Is there a bond in the 11mσ state of LiH³⁺?

An electron in ℝ³ has H = −½Δ − 3/r_A − 1/r_B in atomic units, with A and B fixed R apart. In ξ = (r_A+r_B)/R and η = (r_B−r_A)/R, the level that becomes 11m in the united atom, 11mσ, has axial angular momentum m = 0, one node in ξ and 9 nodes in η. With its energy E(R), does W = E + 3/R have a well, or dip under its limit at infinite R?

Bounds are rounded outwards (lower ones down, upper ones up), with the well's depth rounded down and distances after "good to" up. The percentage comes from the printed numbers.

The levels 2sσ, 3pσ, … differ only in η nodes and never cross. At large R the first 9 go to A's n = 2 to 8 and B's n = 2 to 3, so 11mσ ends at −1/18 on A (in a tie B's state is lower, as it feels the larger neighbour), with n = 9 and parabolic numbers n₁ = 1, n₂ = 7. There W ≈ −1/18 + 2/R − 27/R² − 612/R³ (uncertified), which repels at long range through the charges 1 and 2 of the fragments.

With E = −2p²/R², 2r_Ar_B(H−E) is the sum of X = −∂(ξ²−1)∂ + p²(ξ²−1) − 4Rξ on ξ > 1 and Y = −∂(1−η²)∂ + p²(1−η²) − 2Rη on |η| < 1. X's second eigenvalue α and Y's tenth β grow with p and cancel at the level, so 11mσ lies above a trial energy exactly when α + β > 0 there. On Laguerre and Legendre series, X and Y are diagonal plus a sum of squares. Dropping the squares beyond a cut gives exact floors under α and β, and zeroing the coefficients beyond it gives ceilings.
An uncertified scan of the curve suggests three distances, and their energies the trial value W = −0.0379, where p² = 1.5R + 0.01895R²:
R = 60, p² ≈ 158.22: α ≥ −191.8 and β ≥ 192.5, so α + β ≥ 0.7.
R = 65, p² ≈ 177.56: α ≤ −207.97 and β ≤ 207.83, so α + β ≤ −0.14.
R = 70, p² ≈ 197.86: α ≥ −224.2 and β ≥ 224.4, so α + β ≥ 0.2.
So W is under −0.0379 at 65 but above it at 60 and 70, and has a minimum between. Shorter cuts at N Laguerre and L Legendre terms show how many that takes:
N | L | W(60) ≥ | W(65) ≤ | W(70) ≥ | well? | time
3 | 13 | −0.08686 | −0.02950 | −0.12412 | undecided | 10 ms
3 | 15 | −0.05932 | −0.03428 | −0.07370 | undecided | 10 ms
4 | 17 | −0.04708 | −0.03679 | −0.05562 | undecided | 10 ms
4 | 19 | −0.03834 | −0.03768 | −0.03880 | undecided | 10 ms
4 | 21 | −0.03773 | −0.03792 | −0.03817 | undecided | 10 ms
5 | 24 | −0.03750 | −0.03796 | −0.03779 | yes | 10 ms

Closer triples narrow it. W(65) is at least 2.3×10⁻⁵ under W(64) and 2.3×10⁻⁶ under W(66). W(65.4) is at least 4.6×10⁻⁷ under W(65.2) and 5.0×10⁻⁷ under W(65.6). W(65.4) is at least 2.1×10⁻⁹ under W(65.38) and 7.5×10⁻⁹ under W(65.42). So a minimum lies within 0.02 of 65.4, where W ≤ −0.037971.

Here are more enclosures along 11mσ. The kinetic energy T, and W's slope, which the virial theorem gives as −(W+T)/R from unrounded values, are uncertified.
R | E | W + 1/18 | T | slope
39 | [−0.0926, −0.0925] | [0.0398, 0.0400] | 0.106 | −0.0023
52 | [−0.09165, −0.09164] | [0.02159, 0.02161] | 0.0716 | −0.00072
65 | [−0.08413, −0.08412] | [0.01757, 0.01759] | 0.0386 | −1.0×10⁻⁵
79 | [−0.07528, −0.07527] | [0.01825, 0.01827] | 0.0373 | −4×10⁻⁷
100 | [−0.06918, −0.06917] | [0.01637, 0.01639] | 0.0503 | −0.00011
160 | [−0.06305, −0.06304] | [0.01125, 0.01127] | 0.0541 | −6.1×10⁻⁵

To cover the gaps between these points, note that the product RE falls as R grows, with slope −T. So a floor under E at R keeps W ≥ −0.0385 inwards as far as (RE + 3)/(−0.0385):
E(79) ≥ −0.0753 gives RW ≥ −2.9487, good to 76.6.
E(76.6) ≥ −0.0766 gives RW ≥ −2.86756, good to 74.5.
E(74.5) ≥ −0.0778 gives RW ≥ −2.7961, good to 72.7.
E(72.7) ≥ −0.07885 gives RW ≥ −2.732395, good to 71.
E(71) ≥ −0.07997 gives RW ≥ −2.67787, good to 69.6.
E(69.6) ≥ −0.08092 gives RW ≥ −2.632032, good to 68.4.
E(68.4) ≥ −0.08175 gives RW ≥ −2.5917, good to 67.4.
E(67.4) ≥ −0.08244 gives RW ≥ −2.556456, good to 66.41.
E(66.41) ≥ −0.08314 gives RW ≥ −2.5213274, good to 65.49.
E(65.49) ≥ −0.08379 gives RW ≥ −2.4874071, good to 64.61.
In all, 21 steps reach 0, the shortest 0.88 long at R = 65.5. W ≥ −0.0381 takes 47 steps (0.6 s). W ≥ −0.03799 takes 127 steps (1.5 s).

So the least W for R ≤ 79 is in [−0.03799, −0.037971], a gap of 2.8% of the depth 0.000675 that comes next. Leaving the well outwards costs at least 0.000675 hartree, as W(79) ≥ −0.037296. Its bottom is at least 0.017 above −1/18, so this well is only metastable.